The hyperfine ground state of a colour centre with 5 nuclei

A spin 3/2, S₁, has H = Σ A S₁·I (model values, MHz) with 1 × ¹⁴N (I = 1, A = 50), 3 × ¹³C (I = 1/2, A = 4) and 1 × ¹³C (I = 1/2, A = −40). Bound the lowest energy E₀.

Bounds are rounded outwards (lower ones down, upper ones up), term by term in the sums for δ. Errors come from the printed bounds.

E₀ is at least the sum of the minima of H's parts, and for spins a ≤ b a dot product lies between −a(b+1) and ab. Nucleus by nucleus, E₀ ≥ −50×1×(3/2 + 1) − 3×4×(1/2)×(3/2 + 1) − 40×(3/2)×(1/2) = −170.

Call the groups' total spins S₂ to S₄. A star of bonds has no sign problem, so by Perron–Frobenius the ground state has each at its largest size, K = 1 for S₂, 3×1/2 = 3/2 for S₃ and 1/2 for S₄. Lieb–Mattis gives its total spin, S = |1 + 3/2 − 1/2 − 3/2| = 1/2. The collinear state gives E₀ ≤ −(3/2)×(50×1 + 4×3/2 + 40×1/2) = −114, and group by group E₀ ≥ −50×1×(3/2 + 1) − 4×(3/2)×(3/2 + 1) − 40×(3/2)×(1/2) = −170.

Slice the couplings into nested layers, each with one coupling to a sum of spins S(…):
  46 S₁·S₂ ≥ −46×1×(3/2 + 1) = −115
  4 S₁·S(2,3) ≥ −4×(3/2)×(5/2 + 1) = −21
  −40 S₁·S₄ ≥ −40×(3/2)×(1/2) = −30
So E₀ ≥ −166.

The negative couplings give at least −30, and the positive ones can be treated another way. Split S₁ into 3 spins 1/2, and minimize each alone. For spin 1/2 and A > 0 the ground state has every group up and the central spin down, mixed with single flip-flops. Its energy is −ΣAK/2 − δ, where the secular equation reads δ = Σ A²K/(2ΣAK + 2δ − A). Here 2ΣAK = 112 and A²K = 50²×1 = 2500, 4²×3/2 = 24. The right side falls with δ, so upper and lower bounds alternate, starting from half the largest A:
  δ ≤ 25 gives δ ≥ 2500/112 + 24/158 ≥ 22.32 + 0.15 = 22.47
  δ ≥ 22.47 gives δ ≤ 2500/106.94 + 24/152.94 ≤ 23.38 + 0.16 = 23.54
  δ ≤ 23.54 gives δ ≥ 2500/109.08 + 24/155.08 ≥ 22.918 + 0.154 = 23.072
  δ ≥ 23.072 gives δ ≤ 2500/108.144 + 24/154.144 ≤ 23.118 + 0.156 = 23.274
So E₀ ≥ −30 − 3×(112/4 + 23.274) = −183.822. That does not improve on the layers.

From above, couple spins of sizes a and b to c (a ⊗ b → c), step by step. In a coupled state Sᵢ acts as gᵢS(X) (projection theorem), with g = 1 at first. Joining X to Y adds the energy G times the product S(X)·S(Y), where G = Σ A gᵢgⱼ over the bonds between them:
  Align S(1,4) to 2: g = 1/4 for spin 1/2 and 3/4 for spin 3/2, inner bonds −40×0.75 = −30.
  S(1,4) with S₂, 2 ⊗ 1 → 1: product (2 − 6 − 2)/2 = −3, G = 50×(3/4) = 37.5, energy −112.5; g scales by (6 − 3)/2 = 3/2 and −1/2.
  S(1,2,4) with S₃, 1 ⊗ 3/2 → 1/2: product (0.75 − 2 − 3.75)/2 = −2.5, G = 4×(9/8) = 4.5, energy −11.25.
So E₀ ≤ −30 − 112.5 − 11.25 = −153.75, with S = 1/2.

Diagonalizing 19 states certifies −158.38 ≤ E₀ ≤ −158.37 MHz. Measured from the upper end, and relative to the 44.37 that it gains below the collinear state, the errors are 26% for nuclei, 26% for groups, 17% for layers, 57% for δ and 10% for the coupled state. At total Sᶻ = 1/2, ⟨Sᶻ⟩ ≈ −0.365 for S₁, 0.190 for S₂, 0.832 for S₃ and −0.157 for S₄.